Closed-form bounds for a benzenoid C₃₃H₁₉ radical of eight rings in the Hubbard model

The molecule is C₃₃H₁₉, with the SMILES [CH]1c2ccc3cc4ccccc4cc3c2-c2c3c1cccc3cc1ccc3ccccc3c21. Its 33 carbons, numbered in that order, have one π orbital each, and the 40 bonds are 1–2–…–33, 1–18, 2–15, 5–14, 7–12, 16–33, 17–22, 24–33 and 27–32. The Hamiltonian is H = −t Σ hᵢⱼ + U Σ nᵢ↑nᵢ↓, where hᵢⱼ = Σσ (c†ᵢσ cⱼσ + h.c.) hops along a bond. Here t = 1 and U = 12, so energies are in units of t.

We bracket E₀, the lowest energy of this finite lattice model with 33 π electrons, from the bond graph and its spectrum. Working figures are rounded, while bounds come from interval arithmetic.

Bounds are rounded outwards (lower ones down, upper ones up), and working figures to the nearest. Gaps and percentages come from the printed bounds.

The graph is bipartite, with the 17 atoms 1, 3, 5, 7, 9, 11, 13, 15, 17, 19, 21, 23, 25, 27, 29, 31 and 33 on one sublattice and 16 on the other, so by Lieb's theorem the ground state has spin 1/2. Its adjacency matrix A has one zero eigenvalue, and the others are ±x, where y = x² solves y¹⁶ − 40y¹⁵ + 719y¹⁴ − … + 5049 = 0. So x = 2.63024, 2.40396, 2.25392, 2.05037, 1.82056, 1.65582, 1.53771, 1.39445, 1.32218, 1.18796, 1.16357, 1 (twice), 0.76288, 0.59186 and 0.45588. Dropping the repulsion gives E₀ ≥ −2Σx ≥ −46.463.

At half filling the repulsion equals 6Σ(nᵢ − 1)². Give each atom all of its repulsion and half of each hop. Its d neighbours act as one orbital with hopping √d/2, so that star's lowest energy is 3 − √(9 + d). With 19 of degree 2 and 14 of degree 3, E₀ ≥ −19×0.3167 − 14×0.4642 = −12.5161.

Langer and Mattis's bound splits H − 99 by spin, into two copies of Tσ + 3Σsᵢ(nᵢσ − ½), where Tσ is one spin's hopping and sᵢ = 2nᵢ,−σ − 1 = ±1 is conserved. With s the diagonal matrix of those signs, each is at least −½tr√(A² + 9 − 3(As + sA)). Changing sign on one sublattice reverses only the last term, so by concavity it can be dropped:
E₀ ≥ 99 − tr√(A² + 9) ≈ 99 − 2(3.98976 + 3.84435 + 3.75235 + 3.63373 + 3.50919 + 3.42662 + 3.37114 + 3.30825 + 3.27844 + 3.22665 + 3.21775 + 2×3.16228 + 3.09548 + 3.05783 + 3.03444) − 3 = −12.14108, and the certified bound is E₀ ≥ −12.142.

For upper bounds, let the two spins fill the negative levels of −A with opposite staggered potentials ±Δ. At Δ = 5.8, with ω = √(x² + Δ²), each eigenvalue ±x contributes −x²/ω to the hopping energy and Δ/ω to the total staggered moment.

x | eigenvalues | ω | x²/ω | Δ/ω
2.63024 | 2 | 6.36853 | 1.08630 | 0.91073
2.40396 | 2 | 6.27846 | 0.92045 | 0.92379
2.25392 | 2 | 6.22255 | 0.81641 | 0.93209
2.05037 | 2 | 6.15175 | 0.68339 | 0.94282
1.82056 | 2 | 6.07902 | 0.54523 | 0.95410
1.65582 | 2 | 6.03173 | 0.45455 | 0.96158
1.53771 | 2 | 6.00038 | 0.39407 | 0.96661
1.39445 | 2 | 5.96527 | 0.32597 | 0.97229
1.32218 | 2 | 5.94879 | 0.29387 | 0.97499
1.18796 | 2 | 5.92041 | 0.23837 | 0.97966
1.16357 | 2 | 5.91556 | 0.22887 | 0.98047
1.00000 | 4 | 5.88558 | 0.16991 | 0.98546
0.76288 | 2 | 5.84996 | 0.09949 | 0.99146
0.59186 | 2 | 5.83012 | 0.06008 | 0.99483
0.45588 | 2 | 5.81789 | 0.03572 | 0.99693
0.00000 | 1 | 5.80000 | 0.00000 | 1.00000

The hopping energy is −13.04518, and the moment per atom is m = 0.966865. Each atom's double occupancy is (1 − mᵢ²)/4, and uneven moments only lower the total, so this spin-density wave's repulsion is at most 99(1 − m²) ≈ 6.45204, and E₀ ≤ −6.593. A self-consistent unrestricted determinant reaches −6.597.

A product of singlets puts the six-electron ground state on the hexagons {2, 3, 4, 5, 14, 15}, {7, 8, 9, 10, 11, 12}, {16, 17, 22, 23, 24, 33} and {27, 28, 29, 30, 31, 32} (at most −1.3998 each) and the two-electron one on 18–19, 20–21 and 25–26 (6 − √40 = −0.3246 each), and leaves one electron on each of atoms 1, 6 and 13. The other 13 bonds average to zero, so E₀ ≤ −6.572.

With the unrestricted determinant, −12.142 ≤ E₀ ≤ −6.597, a gap of 84% of that state's binding energy from separate atoms. The ground state is also a trial state at any other U′, with energy E₀ + (U′ − 12)D, where D = Σ⟨nᵢ↑nᵢ↓⟩. Langer and Mattis's bound is −21.492 at U′ = 5.5 and −3.913 at U′ = 40.5, so (−3.913 + 6.597)/28.5 ≤ D ≤ (−6.597 + 21.492)/6.5. The mean double occupancy D/33 therefore lies between 0.002 and 0.070.